Casimir bounds for Mn₁₂ as a 12-site fragment of the body-centred cubic lattice

All 12 sites are Mn²⁺ (s = 5/2). H = Σ J Sᵢ·Sⱼ over 18 bonds (model values, cm⁻¹):
J = 6 on 1–3, 2–3, 4–5, 4–6, 7–10, 8–10
J = 2 on 1–4, 2–4, 3–5, 3–6, 4–7, 4–8, 5–9, 5–10, 6–9, 6–10, 9–11, 9–12
Bound E₀, the lowest of its 2.2×10⁹ energies, by splitting H into solvable pieces.

Bounds, including those in the coupled state's steps, are rounded outwards (lower ones down, upper ones up). Gaps, the slack and its shares come from the printed numbers.

If H is a sum of pieces, E₀ is at least the sum of their lowest eigenvalues. S(A) sums the spins on the sites A, so S(A)² = Σ s(s+1) + 2Σ Sᵢ·Sⱼ. Two such spins of sizes a and b, coupled to c (written a ⊗ b → c), have S(A)·S(B) = [c(c+1) − a(a+1) − b(b+1)]/2. Images are under the 32 symmetries generated by (5 6), (7 8), (1 2), (1 7)(2 8)(3 10) and (11 12).

Minimizing each bond, E₀ ≥ −6×6×(5/2)×(5/2 + 1) − 12×2×(5/2)×(5/2 + 1) = −525. That would need S₄·S(1,2,5,6,7,8) = −6×8.75 = −52.5, below its minimum −40.

A star is a site with some of its neighbours. A linear program shares the couplings among stars:
  2 S₃·S(1,2,5,6) ≥ −2×(5/2)×(10 + 1) = −55; likewise S₁₀·S(5,6,7,8)
  2 S₄·S(1,2,5,6) ≥ −2×(5/2)×(10 + 1) = −55; likewise S₄·S(5,6,7,8)
  2 S₉·S(5,6,11,12) ≥ −2×(5/2)×(10 + 1) = −55
  4 S₃·S(1,2) ≥ −4×(5/2)×(5 + 1) = −60; likewise S₁₀·S(7,8)
  2 S₄·S(5,6) ≥ −2×(5/2)×(5 + 1) = −30
Pairs in several pieces get their full J: 4 + 2 = 6 on 1–3; 3×2 = 6 on 4–5 (and pairs equivalent by symmetry). So E₀ ≥ −2×55 − 2×55 − 55 − 2×60 − 30 = −425. Bicliques such as S(3,4)·S(1,2,5,6) gain nothing.

Any state's mean energy bounds E₀ from above. A collinear state with 3, 4, 9, 10 down satisfies every bond and gives −6×37.5 − 12×12.5 = −375. In a coupled state Sᵢ acts as gᵢS(A) (projection theorem), with g = 1 at first. Joining A to B adds the energy K times the product S(A)·S(B), where K = Σ J gᵢgⱼ over the bonds between them:
  Align S(1,2) to 5: g = 1/2.
  Align S(3,4) to 5: g = 1/2.
  Align S(5,6,7,8) to 10: g = 1/4.
  Align S(11,12) to 5: g = 1/2.
  S(5,6,7,8) with S₁₀, 10 ⊗ 5/2 → 15/2: product (63.75 − 110 − 8.75)/2 = −27.5, K = 2×2×(1/4) + 2×6×(1/4) = 4, energy −110; g scales by (110 − 27.5)/63.75 = 22/17 and −5/17.
  S(1,2) with S(5,6,7,8,10), 5 ⊗ 15/2 → 25/2: product (168.75 − 30 − 63.75)/2 = 37.5, K = 0, energy 0; g scales by (30 + 37.5)/168.75 = 2/5 and 3/5.
  S(1,2,5,6,7,8,10) with S(3,4), 25/2 ⊗ 5 → 15/2: product (63.75 − 168.75 − 30)/2 = −67.5, K = 2×6×(1/5)×(1/2) + 2×2×(1/5)×(1/2) + 4×2×(33/170)×(1/2) + 2×6×(33/170)×(1/2) = 301/85, energy −8127/34; g scales by (168.75 − 67.5)/63.75 = 27/17 and −10/17.
  S(1…8,10) with S(11,12), 15/2 ⊗ 5 → 25/2: product (168.75 − 63.75 − 30)/2 = 37.5, K = 0, energy 0; g scales by (63.75 + 37.5)/168.75 = 3/5 and 2/5.
  S(1…8,10,11,12) with S₉, 25/2 ⊗ 5/2 → 10: product (110 − 168.75 − 8.75)/2 = −33.75, K = 2×2×(2673/14450) + 2×2×(1/5) > 1.53993, energy < −51.972.
So E₀ ≤ −110 − 8127/34 − 51.972 < −401.00, with S = 10.

method | certified E₀ | relative gap to −411.55
18 bonds | ≥ −525.00 | 28%
+ 116 stars | ≥ −425.00 | 3.3%
+ 31 bicliques | ≥ −425.00 | 3.3%
+ mixtures of S(A)², S(B)², S(A)·S(B) on pairs, ≤ 6 connected sites, stars or bicliques (<0.1 s) | ≥ −425.00 | 3.3%
SDP, ⟨O†O⟩ ≥ 0 for O linear in the spins (21 moments, <0.1 s) | ≥ −525.01 | 28%
SDP, O quadratic (386 moments, 0.2 s) | ≥ −411.79 | 0.058%
collinear | ≤ −375.00 | 8.9%
coupled | ≤ −401.00 | 2.6%
matrix-product state (80 multiplets kept, S = 10, 2 s) | ≤ −411.55 | 0

Uncertified ⟨Sᵢ·Sⱼ⟩, averaged over images, in the matrix-product state (coupled state in brackets): −7.28 (−6.81) on 1–3, −6.23 (−6.65) on 1–4, −6.11 (−6.71) on 3–5, −7.03 (−6.55) on 4–5, −6.48 (−6.24) on 5–9, −6.98 (−6.75) on 9–11. The last split's slack, −411.55 + 425 = 13.45, divides among its pieces by how far their means in that state (from unrounded correlations) exceed their minima:
piece | mean | minimum | share with images
2 S₄·S(1,2,5,6) | −53.05 | −55 | 29%
4 S₃·S(1,2) | −58.2 | −60 | 27%
2 S₃·S(1,2,5,6) | −53.53 | −55 | 22%
2 S₄·S(5,6) | −28.1 | −30 | 14%
2 S₉·S(5,6,11,12) | −53.86 | −55 | 8%